A particle in a polyomino of 13 squares with two partitions

· A B C
D E F G
H I J ·
K L M ·

A to M are unit squares. Walls of zero thickness stand between B and C and between L and M. Bound the lowest eigenvalue λ of the continuum −∇² in the lettered region, with ψ = 0 on its walls. Which shared edges matter most to the lower bound?

Bounds are rounded outwards (lower ones down, upper ones up). Gaps and losses come from the printed bounds.

Enlarging the region lowers λ, so the enclosing 4×4 box gives λ ≥ π²(1/16 + 1/16) ≥ 1.233. Rounding it into a disc of the same area 13 also lowers it (Faber–Krahn), so λ ≥ 2.4048²π/13 ≥ 1.397. Along a wall-to-wall chord of length ℓ, the kinetic energy is at least π²/ℓ² per unit probability. Summed over the axis-parallel chords through a point, 1/ℓ² is 1/16 + 1/16 = 1/8 in E and F; 1/16 + 1/9 = 25/144 in D, I and J; 1/9 + 1/9 = 2/9 in H; 1/16 + 1/4 = 5/16 in A, B, G and L; 1/9 + 1/4 = 13/36 in K; 1/16 + 1 = 17/16 in M; and no less in C. So λ ≥ π²/8 ≥ 1.233.

The inscribed 2×3 rectangle ABEFIJ gives λ ≤ 13π²/36 ≤ 3.565. A better trial state mixes the normalized ground states of four rectangles, each extended by zero: u₁ on ABEFIJ (2×3, level 3.565), u₂ on DEFHIJ (3×2, level 3.565), u₃ on DEHIKL (2×3, level 3.565) and u₄ on DEFG (4×1, level 10.49). Where they overlap, (∫uᵢuⱼ, ∫∇uᵢ·∇uⱼ) is (0.656, 1.44) for u₁u₂ and u₂u₃; (0.193, −0.458) for u₁u₃; (0.607, 1.05) for u₁u₄; (0.534, 1.65) for u₂u₄; (0.214, 0.369) for u₃u₄. These are rounded to the safe side, and ψ = 10u₁ + 4u₂ + 10u₃ + u₄ has ∫ψ² ≥ 381.252 and ∫|∇ψ|² ≤ 960.91, so λ ≤ 2.521.

Hersch's method gives each shared edge its own number p, and adds p∫ψ² over that edge to the energy on one side and −p∫ψ² on the other, which changes nothing in total. Each square then separates into intervals with these Robin coefficients at their ends (∞ at walls), and λ is at least the lowest square's level. The table gives each interval's two coefficients and its ground state, with rounded constants and coordinates measured within the square, and adds up the exact levels, each rounded down.

square | x ends: ground state | y ends: ground state | level ≥
A | (∞, 0.1): sin(1.63x) | (−1.2, ∞): sinh(0.790(1−y)) | 2.663 − 0.625 = 2.038
B | (−0.1, ∞): sin(1.50(1−x)) | (−1.1, ∞): sinh(0.553(1−y)) | 2.263 − 0.307 = 1.956
C | (∞, ∞): sin(πx) | (−2.8, ∞): sinh(2.78(1−y)) | 9.869 − 7.720 = 2.149
D | (∞, −1): x | (−0.2, ∞): sin(1.43(1−y)) | 2.050
E | (1, 0.3): cos(1.04x − 0.76) | (0, 1.2): cos(0.918y) | 1.089 + 0.842 = 1.931
F | (−0.3, 2): sin(0.831(1−x) + 0.39) | (0.4, 1.1): cos(1.12y − 0.34) | 0.689 + 1.253 = 1.942
G | (−2, ∞): sinh(1.92(1−x)) | (∞, 2.8): sin(2.43y) | −3.668 + 5.892 = 2.224
H | (∞, −0.6): sin(1.05x) | (0.8, 0.2): cos(0.926y − 0.71) | 1.108 + 0.856 = 1.964
I | (0.6, 0.5): cos(1.00x − 0.54) | (1.4, 0): cos(0.967(1−y)) | 1.004 + 0.934 = 1.938
J | (−0.5, ∞): sin(1.17(1−x)) | (2.8, −0.4): sin(0.834y + 0.29) | 1.358 + 0.695 = 2.053
K | (∞, −0.5): sin(1.17x) | (∞, −0.8): sin(0.759y) | 1.358 + 0.576 = 1.934
L | (0.5, ∞): sin(1.84(1−x)) | (∞, −1.4): sinh(1.14y) | 3.373 − 1.301 = 2.072
M | (∞, ∞): sin(πx) | (∞, −2.8): sinh(2.78y) | 9.869 − 7.720 = 2.149

Hence λ ≥ 1.931, set by E. Subdividing tightens this. Each row below uses the optimal p on its grid for the lower bound, and Rayleigh–Ritz with piecewise biquadratic functions for the upper one. Graded parts grow as 1:3:5:… from both ends.

parts per side | numbers p | functions | lower | upper | gap/upper | time
1 | 16 | 33 | 1.968 | 2.239 | 12% | 7 ms
2 equal | 84 | 169 | 2.047 | 2.205 | 7.2% | 20 ms
4 equal | 376 | 753 | 2.105 | 2.188 | 3.8% | 40 ms
8 equal | 1584 | 3169 | 2.138 | 2.180 | 1.9% | 0.1 s
8 graded | 1584 | 3169 | 2.155 | 2.175 | 0.92% | 0.1 s
16 graded | 6496 | 12993 | 2.1672 | 2.1731 | 0.27% | 0.7 s

The certificate's 1.931 closes 69% of the gap between Faber–Krahn's 1.397 and the upper bound 2.1731.

The undivided squares give 1.968 with optimal p. Here one edge at a time is held at p = 0, a plain Neumann cut, and the others are re-optimized.

edge | size of its best p | λ ≥ | loss
I–L | 1.44 | 1.710 | 0.258
F–G | 2.06 | 1.740 | 0.228
A–E | 1.25 | 1.756 | 0.212
D–E | 1.09 | 1.762 | 0.206
B–F | 1.07 | 1.832 | 0.136
J–M | 2.83 | 1.842 | 0.126
I–J | 0.53 | 1.874 | 0.094
H–I | 0.55 | 1.882 | 0.086
C–G | 2.83 | 1.914 | 0.054
F–J | 0.41 | 1.926 | 0.042
E–F | 0.29 | 1.932 | 0.036
H–K | 0.76 | 1.933 | 0.035
K–L | 0.53 | 1.954 | 0.014
A–B | 0.15 | 1.967 | 0.001

No other edge costs more than the last row. The largest p, 2.83 at C–G (tied with one other), isn't the most needed: its two squares hold 0.5% of the best trial state, and those of I–L hold 28%.